Bosons with three-body repulsion on the edge-centred triangular lattice at filling 1

Each site of the infinite edge-centred triangular lattice (a B site divides each bond of a triangular lattice of A sites) holds any number of bosons, n = b†b. An A site (1/4 of all) has 6 neighbours, and a B site has 2 neighbours.
H = −Σ_⟨ij⟩ K_ij + Σ u_i, with K_ij = b_i†b_j + h.c. and u = (20/3)n(n − 1)(n − 2).
Bound e, the lowest energy per site at mean density ⟨n⟩ = 1.

Bounds and percentage ranges are rounded outwards (lower ends down, upper ends up). Gaps and other percentages come from the printed numbers.

Anderson's bound writes H as a sum of overlapping cluster Hamiltonians h, each at least its lowest level. A chemical potential handles the density: replacing u by v = u + 0.72n shifts e by 0.72. Each h conserves N = Σ n, so small N can be diagonalized (levels at or near the minimum are rounded down, to certified floors). For the tail of large N, h is bounded by a sum of one-site floors, since ±K_ij ≤ n_i + n_j.
A bond, from A to B, has h = −K₁₂ + (1/6)v₁ + ½v₂. On |0, 2⟩, |1, 1⟩, |2, 0⟩ it is [0.72, −√2, 0; −√2, 0.48, −√2; 0, −√2, 0.24]. For N = 0…4 the lowest levels are 0, −0.767, −1.5344, −1.5346, −0.135. For whole n the floor is (10/9)n³ − (10/3)n² + (302/225)n ≥ 8n − 1498/75 on A and (10/3)n³ − 10n² + (452/75)n ≥ 8n − 17.28 on B, so h ≥ 8N − 2794/75, which is at least 2.7466 from N = 5 on. So e ≥ −0.72 + 3/2 × (−1.5346) ≥ −3.022.

For the star of bonds around an A site, let h be u + 1.15n at the centre, plus the mean of 3u + 3.45n − 6K over its 6 neighbours. For N = 0…10 the lowest levels are 0, −1.604, −3.208, −4.23, −4.911, −5.338, −5.5477, −5.548, −5.331, −4.868, −4.106, and none is below −2.945 from there to N = 14. For whole n the floor is (20/3)n³ − 20n² + (509/60)n ≥ 20n − 49.7 on the centre and (10/3)n³ − 10n² + (749/120)n ≥ 20n − 41.275 on each of 6 tips, so h ≥ 20N − 297.35, which is at least 2.65 from N = 15 on. The stars add up to H with u replaced by u + 1.15n, so e ≥ −1.15 + 1/4 × (−5.548) ≥ −2.537.

Trial states bound e from above. The best Gutzwiller product of one-site states that was found has probabilities P(0), P(1), … ≈ 0.175, 0.473, 0.341, 0.011, <0.001, … with |⟨b⟩| = 0.96 on A, and 0.290, 0.483, 0.226, 0.001, <0.001, … with |⟨b⟩| = 0.87 on B. From its unrounded amplitudes, on-site energy 0.1478 and hopping −2.5127 give e ≤ −2.364. Products of clusters of 2 and 1 sites, holding 1/6 of the bonds, give −2.377. Those of 4 sites, holding 1/2 of the bonds, give −2.403.

In the table, a cluster's bonds first have equal weights within a class, each with its share of its ends. Then each u, n and bond gets its own weight. The chemical potential is optimized for every entry. Sectors up to the listed N (lower for a row's smaller clusters) are certified one by one, on symmetric states, which hold the lowest level by Perron–Frobenius. A double star is a bond and every bond that touches it. Gaps from the reweighted bounds to −2.403 are relative to T = 2.55, the size of the hopping energy in the cluster product.
clusters | sites | N ≤ | states in the largest sector | e ≥ (equal) | e ≥ (reweighted) | gap | seconds
bonds | 2 | 24 | 25 | −3.022 | −3.022 | 24% | 0.09
hexagons | 6 | 15 | 2706 | −2.629 | −2.629 | 8.9% | 0.5
stars | 7, 3 | 17 | 797 | −2.602 | −2.537 | 5.3% | 0.5
double stars | 8 | 19 | 19520 | −2.552 | −2.530 | 5.0% | 13

Once averaged over the lattice's symmetries, a state has the same ⟨n⟩, ⟨u⟩ and ⟨K⟩ throughout each class, and reweighting exploits that. The optimum of the equally weighted double stars has these uncertified averages:
part | averages | its best share of the class's u or K
α: 1 B site of degree 2 | ⟨n⟩ = 0.96, ⟨u⟩ = 0.04 | 0.21
β: 1 A site of degree 6 | ⟨n⟩ = 1.21, ⟨u⟩ = 0.43 | 0.99
γ: 5 B sites of degree 1 | ⟨n⟩ = 0.91, ⟨u⟩ = 0.04 | 0.79
δ: 1 A site of degree 1 | ⟨n⟩ = 1.26, ⟨u⟩ = 0.30 | 0.01
1 bond α–β | ⟨K⟩ = 1.69 | 0.19
5 bonds β–γ | ⟨K⟩ = 1.78 | 0.79
1 bond α–δ | ⟨K⟩ = 1.96 | 0.02
After reweighting, ⟨u⟩ = 0.04 on B sites, ⟨u⟩ = 0.43 on A sites and ⟨K⟩ = 1.78 on bonds. Leaving the weights of n, of u or of the bonds unoptimized gives −2.531, −2.538 or −2.550. With all weights free, also making equivalent sites agree on every P(n) up to n = 4 gives −2.528. At the reweighted optimum (−2.530) the 8-site cluster has N = 8. Thus −2.528 ≤ e ≤ −2.403, and the Gutzwiller bound is too high by 1.5% to 6.5% of T.

With the hopping scaled by s, using reweighted stars:
s | e ≥ | Gutzwiller e ≤ | its largest |⟨b⟩|
1/4 | −0.605 | −0.560 | 0.89
1/2 | −1.232 | −1.143 | 0.92
3/4 | −1.877 | −1.745 | 0.94
5/4 | −3.215 | −3.000 | 0.98
3/2 | −3.904 | −3.651 | 1.00
2 | −5.318 | −4.990 | 1.03
As e is concave in s, the true hopping energy at s = 1 is at least (−5.318 + 2.403)/1 = −2.915 and at most (−2.403 + 0.605)/0.75 < −2.397.